Partition function of an Ising spin glass on a 4×4 cylinder

Spins σ = ±1 on sites a to p have H = −ΣJσσ′ over 28 bonds.
J = 1: am, bc, bn, dh, dp, fj, gk, ij, jk, jn, kl, ko, mn, no
J = −1: ab, ae, bf, cd, cg, co, ef, ei, fg, gh, hl, im, lp, op
Bound ln Z at kT = 2.

Bounds are rounded outwards (lower ones down, upper ones up), and the gaps between them come from the printed numbers.

As a trial state, keep only the tree ae, bf, co, dh, ef, ei, gk, hl, ij, jk, kl, ko, lp, mn, no. Correlations multiply along it, with t = tanh(1/2) = 0.4621, so the other bonds' J⟨σσ⟩ are: ab via ef, t³; am via eijkon, t⁷; bc via feijko, t⁷; bn via feijko, −t⁷; cd via oklh, −t⁵; cg via ok, t³; dp via hl, t³; fg via eijk, −t⁵; fj via ei, t³; gh via kl, t³; im via jkon, −t⁵; jn via ko, t³; op via kl, t³. Gibbs–Bogoliubov adds (7t³ − 3t⁵ + t⁷)/T to 16 ln 2 + 15 ln cosh(1/2), so ln Z ≥ 13.208. Retuning the tree's correlations gives 13.446, with ko moving most, to 0.78.

If a random tree contains each bond with probability ρ, then H is the mean of tree models with couplings J/ρ, and convexity bounds ln Z from above. With the two trees
ab, ae, am, bf, bn, cd, co, dp, gk, hl, ij, im, jk, kl, no
ab, bc, cg, dh, dp, ef, ei, fg, fj, gh, jn, ko, lp, mn, op
equally likely, ln Z ≤ 16 ln 2 + 2 ln cosh(1/2) + 13 ln cosh(1) ≤ 16.970. Over all 2,558,976 spanning trees, ρ is the effective resistance: about 0.47 on bf, bn, cg, co, fj, gk, jn, ko; 64/119 on bc, fg, jk, no; about 0.56 on ab, cd, ef, gh, ij, kl, mn, op; about 0.57 on ae, am, dh, dp, ei, hl, im, lp. The unrounded values give 16.869.

Any n sites can hold Σρ ≤ n − 1, and within that limit the best ρ evens out |J|/ρ. The densest part is the whole graph, with Σ|J| = 28 for 15 tree bonds. So ln Z ≤ 16 ln 2 + 15 ln cosh(14/15) ≤ 16.850, whatever the signs.

Splitting Z by the relative signs of some spins merges them into one, which feels the sum of their fields. Each line bounds one branch's ln Z with its own best ρ, after any constant ΣJσσ′/T among the merged spins.
b = g: field −a − 2f − h + k + n; 15 ln 2 + ln cosh(1) + 8 ln cosh(15/16) + 5 ln cosh(9/10) ≤ 15.7264
b = −g: field −a + 2c + h − k + n; 15 ln 2 + ln cosh(1) + 8 ln cosh(15/16) + 5 ln cosh(9/10) ≤ 15.7264
b = g = j: field −a − f − h + i + 2k + 2n; 14 ln 2 + 3 ln cosh(1) + 10 ln cosh(9/10) ≤ 14.604
b = g = −j: field −a − 3f − h − i; 14 ln 2 + ln cosh(3/2) + 4 ln cosh(7/8) + 8 ln cosh(3/4) ≤ 13.994
b = −g = j: field −a + 2c + f + h + i + 2n; 14 ln 2 + 3 ln cosh(1) + 10 ln cosh(9/10) ≤ 14.604
b = −g = −j: field −a + 2c − f + h − i − 2k; 14 ln 2 + 7 ln cosh(1) + 6 ln cosh(5/6) ≤ 14.620
b = g = j = m: field −f − h + 2k + 3n; 13 ln 2 + ln cosh(3/2) + 2 ln cosh(1) + 5 ln cosh(9/10) + 4 ln cosh(1/2) ≤ 13.0136
b = g = j = −m: field −2a − f − h + 2i + 2k + n; 13 ln 2 + 5 ln cosh(1) + 7 ln cosh(6/7) ≤ 13.4870
b = g = −j = m: field −3f − h − 2i + n; 13 ln 2 + ln cosh(3/2) + 2 ln cosh(1) + 8 ln cosh(3/4) + ln cosh(1/2) ≤ 12.9202
b = g = −j = −m: field −2a − 3f − h − n; 13 ln 2 + ln cosh(3/2) + 2 ln cosh(1) + 8 ln cosh(3/4) + ln cosh(1/2) ≤ 12.9202
b = −g = j = m: field 2c + f + h + 3n; 13 ln 2 + ln cosh(3/2) + 2 ln cosh(1) + 5 ln cosh(9/10) + 4 ln cosh(1/2) ≤ 13.0136
b = −g = j = −m: field −2a + 2c + f + h + 2i + n; 13 ln 2 + 5 ln cosh(1) + 7 ln cosh(6/7) ≤ 13.4870
b = −g = −j = m: field 2c − f + h − 2i − 2k + n; 13 ln 2 + 9 ln cosh(1) + 2 ln cosh(3/4) + ln cosh(1/2) ≤ 13.5516
b = −g = −j = −m: field −2a + 2c − f + h − 2k − n; 13 ln 2 + 9 ln cosh(1) + 2 ln cosh(3/4) + ln cosh(1/2) ≤ 13.5516
The table sums Z over these branches and those of further splits, giving each its own retuned tree for the lower bound. The spins are picked greedily for the upper bound, in an untimed search. Gaps are relative to ln Z − 16 ln 2, which by enumeration is 3.261.
spins merged | ln Z ≥ | ln Z ≤ | gap | time
bg | 13.475 | 16.420 | 90% | 0.2 s
bgj | 13.787 | 15.874 | 64% | 0.3 s
bgjm | 13.939 | 15.361 | 44% | 0.5 s
bgjmd | 14.104 | 15.164 | 33% | 0.8 s
bgjmdo | 14.249 | 14.634 | 12% | 1 s
bgjmdoe | 14.308 | 14.457 | 4.6% | 2 s
bgjmdoel | 14.351 | 14.352 | 0.031% | 0.5 s

Of 16 rings of 4 bonds, 9 are frustrated. Enumeration gives the levels −20 (×2), −18 (×20), −16 (×92), −14 (×276), … and ln Z = 14.351. Bethe's choice ρ = 1 gives 14.454, which the bounds already show to be too high. At other temperatures, without branching, ln Z is bounded as follows.
T | tree ≥ | exact | reweighted ≤
8 | 11.20 | 11.31 | 11.50
4 | 11.58 | 11.95 | 12.67
1 | 21.39 | 22.00 | 29.05
1/2 | 40.78 | 40.88 | 56.71